Completing the square for a linear rotor in an axial field

(a) A linear rotor has H = L² + V with V = −cos²θ − 6 cos³θ, in units of its rotational constant. E₀ is its lowest energy. Bound E₀ from below by factorizing H, and from above by a trial state.
(b) As in (a), with V = −4 cos²θ − 6 cos³θ.
(c) As in (a), with V = −6 cos²θ − 6 cos³θ.

Bounds are rounded outwards (lower ones down, upper ones up). Gaps, and the percentages by which bounds miss, come from the rounded numbers as printed.

(a) The ground state has no node, so work among functions of θ alone. Here ∇²ψ = ψ″ + ψ′ cot θ, with weight sin θ. With c = cos θ ∈ [−1, 1], V = −6c³ − c².

For real W(θ), integrating ‖ψ′ + Wψ‖² by parts gives H = A†A + U, with A = d/dθ + W and U = V + div W − W², where div W = W′ + W cot θ. As A†A ≥ 0, E₀ ≥ inf U, and a number lies under U if the difference can be written with no negative term.

With W = ac sin θ, U = a²c⁴ − 6c³ + (−a² + 3a − 1)c² − a, and inf U is largest near a = 2.23. For W = (7c/3) sin θ,
  div W = 7c² − 7/3 and W² = 49c²/9 − 49c⁴/9
  U = 49c⁴/9 − 6c³ + 5c²/9 − 7/3
  U + 23/8 = 49c⁴/9 − 6c³ + 5c²/9 + 13/24 = (c − 3/4)²[(49/9)(c + 39/196)² + 1861/3528] + (95/768 − 5c/48) ≥ 0
so E₀ ≥ −23/8 > −2.88.

With W = (bc + a) sin θ, U = b²c⁴ + (2ab − 6)c³ + (a² − b² + 3b − 1)c² + (2a − 2ab)c − a² − b, and inf U is largest near a = 1.05 and b = 1.25. For W = (5c/4 + 21/20) sin θ,
  div W = 15c²/4 + 21c/10 − 5/4 and W² = −25c⁴/16 − 21c³/8 + 23c²/50 + 21c/8 + 441/400
  U = 25c⁴/16 − 27c³/8 + 229c²/100 − 21c/40 − 941/400
  U + 241/100 = (25/16)(c² − 27c/25 + 3/20)² + (1 − c)(c/800 + 1/50) + 3/1280 ≥ 0
so E₀ ≥ −241/100 = −2.41.

Upper bound. The mean energy of any trial state is at least E₀. Take ψ = 1 + c, so that ψ′ = −sin θ. Averaging over the normalized measure, ⟨cⁿ⁺²⟩/⟨cⁿ⟩ = (n + 1)/(n + 3) and odd moments vanish, so ⟨c²⟩ = 1/3 and ⟨c⁴⟩ = 1/5. Then
  norm = ⟨c² + 2c + 1⟩ = 1/3 + 1 = 4/3
  kinetic = ⟨−c² + 1⟩ = −1/3 + 1 = 2/3
  potential = ⟨−6c⁵ − 13c⁴ − 8c³ − c²⟩ = −13/5 − 1/3 = −44/15
and E₀ ≤ (2/3 − 44/15)/(4/3) = −17/10 = −1.7.

A more flexible state does better. Take ψ = 1 + 3c + 3c², so that ψ′ = (−6c − 3) sin θ. With ⟨c⁶⟩ = 1/7 as well,
  norm = ⟨9c⁴ + 18c³ + 15c² + 6c + 1⟩ = 9/5 + 5 + 1 = 39/5
  kinetic = ⟨−36c⁴ − 36c³ + 27c² + 36c + 9⟩ = −36/5 + 9 + 9 = 54/5
  potential = ⟨−54c⁷ − 117c⁶ − 108c⁵ − 51c⁴ − 12c³ − c²⟩ = −117/7 − 51/5 − 1/3 = −2861/105
and E₀ ≤ (54/5 − 2861/105)/(39/5) = −1727/819 < −2.10.

So −2.41 ≤ E₀ ≤ −2.10, a gap of 6.7% of the zero-point energy (4.66). Numerically (uncertified) E₀ ≈ −2.340. On the same scale the lower bounds −2.88 and −2.41 miss it by 12% and 1.5%, and the upper bounds −1.70 and −2.10 by 14% and 5.2%. In the numerical state, and for the last W, ⟨A†A⟩ makes up 40% of E₀ + 241/100 and ⟨U + 241/100⟩ the other 60%.

(b) With c = cos θ ∈ [−1, 1], V = −6c³ − 4c².

With W = ac sin θ, U = a²c⁴ − 6c³ + (−a² + 3a − 4)c² − a, and inf U is largest near a = 2.77. For W = 3c sin θ,
  div W = 9c² − 3 and W² = 9c² − 9c⁴
  U = 9c⁴ − 6c³ − 4c² − 3
  U + 5 = 9c⁴ − 6c³ − 4c² + 2 = 9(c² − c/3 − 1/3)² + (1 − c)² ≥ 0
so E₀ ≥ −5.

Upper bound. Take ψ = 1 + c, so that ψ′ = −sin θ. Averaging over the normalized measure, ⟨cⁿ⁺²⟩/⟨cⁿ⟩ = (n + 1)/(n + 3) and odd moments vanish, so ⟨c²⟩ = 1/3 and ⟨c⁴⟩ = 1/5. Then
  norm = ⟨c² + 2c + 1⟩ = 1/3 + 1 = 4/3
  kinetic = ⟨−c² + 1⟩ = −1/3 + 1 = 2/3
  potential = ⟨−6c⁵ − 16c⁴ − 14c³ − 4c²⟩ = −16/5 − 4/3 = −68/15
and E₀ ≤ (2/3 − 68/15)/(4/3) = −29/10 = −2.9.

A more flexible state does better. Take ψ = 1 + 4c + 4c², so that ψ′ = (−8c − 4) sin θ. With ⟨c⁶⟩ = 1/7 as well,
  norm = ⟨16c⁴ + 32c³ + 24c² + 8c + 1⟩ = 16/5 + 8 + 1 = 61/5
  kinetic = ⟨−64c⁴ − 64c³ + 48c² + 64c + 16⟩ = −64/5 + 16 + 16 = 96/5
  potential = ⟨−96c⁷ − 256c⁶ − 272c⁵ − 144c⁴ − 38c³ − 4c²⟩ = −256/7 − 144/5 − 4/3 = −7004/105
and E₀ ≤ (96/5 − 7004/105)/(61/5) = −4988/1281 < −3.89.

So −5.00 ≤ E₀ ≤ −3.89, a gap of 19% of the zero-point energy (5.71). Numerically (uncertified) E₀ ≈ −4.289. On the same scale the lower bound misses it by 12%, and the upper bounds −2.90 and −3.89 by 24% and 7.0%. In the numerical state, ⟨A†A⟩ makes up 31% of E₀ + 5 and ⟨U + 5⟩ the other 69%.

(c) With c = cos θ ∈ [−1, 1], V = −6c³ − 6c².

With W = ac sin θ, U = a²c⁴ − 6c³ + (−a² + 3a − 6)c² − a, and inf U is largest near a = 3.08. For W = 3c sin θ,
  div W = 9c² − 3 and W² = 9c² − 9c⁴
  U = 9c⁴ − 6c³ − 6c² − 3
  U + 51/8 = 9c⁴ − 6c³ − 6c² + 27/8 = 9(c² − c/3 − 1/2)² + 2(c − 3/4)² ≥ 0
so E₀ ≥ −51/8 = −6.375.

With W = (bc + a) sin θ, U = b²c⁴ + (2ab − 6)c³ + (a² − b² + 3b − 6)c² + (2a − 2ab)c − a² − b, and inf U is largest near a = 2.17 and b = 0.993. For W = (c + 13/6) sin θ,
  div W = 3c² + 13c/3 − 1 and W² = −c⁴ − 13c³/3 − 133c²/36 + 13c/3 + 169/36
  U = c⁴ − 5c³/3 + 25c²/36 − 205/36
  U + 205/36 = c⁴ − 5c³/3 + 25c²/36 = c²(c − 5/6)² ≥ 0
so E₀ ≥ −205/36 > −5.695.

Upper bound. Take ψ = 1 + 2c, so that ψ′ = −2 sin θ. Averaging over the normalized measure, ⟨cⁿ⁺²⟩/⟨cⁿ⟩ = (n + 1)/(n + 3) and odd moments vanish, so ⟨c²⟩ = 1/3 and ⟨c⁴⟩ = 1/5. Then
  norm = ⟨4c² + 4c + 1⟩ = 4/3 + 1 = 7/3
  kinetic = ⟨−4c² + 4⟩ = −4/3 + 4 = 8/3
  potential = ⟨−24c⁵ − 48c⁴ − 30c³ − 6c²⟩ = −48/5 − 2 = −58/5
and E₀ ≤ (8/3 − 58/5)/(7/3) = −134/35 < −3.828.

A more flexible state does better. Take ψ = 1 + 5c + 5c², so that ψ′ = (−10c − 5) sin θ. With ⟨c⁶⟩ = 1/7 as well,
  norm = ⟨25c⁴ + 50c³ + 35c² + 10c + 1⟩ = 5 + 35/3 + 1 = 53/3
  kinetic = ⟨−100c⁴ − 100c³ + 75c² + 100c + 25⟩ = −20 + 25 + 25 = 30
  potential = ⟨−150c⁷ − 450c⁶ − 510c⁵ − 270c⁴ − 66c³ − 6c²⟩ = −450/7 − 54 − 2 = −842/7
and E₀ ≤ (30 − 842/7)/(53/3) = −1896/371 < −5.110.

So −5.695 ≤ E₀ ≤ −5.110, a gap of 9.3% of the zero-point energy (6.32). Numerically (uncertified) E₀ ≈ −5.6823. On the same scale the lower bounds −6.375 and −5.695 miss it by 11% and 0.20%, and the upper bounds −3.828 and −5.110 by 29% and 9.1%. In the numerical state, and for the last W, ⟨A†A⟩ makes up 2% of E₀ + 205/36 and ⟨U + 205/36⟩ the other 98%.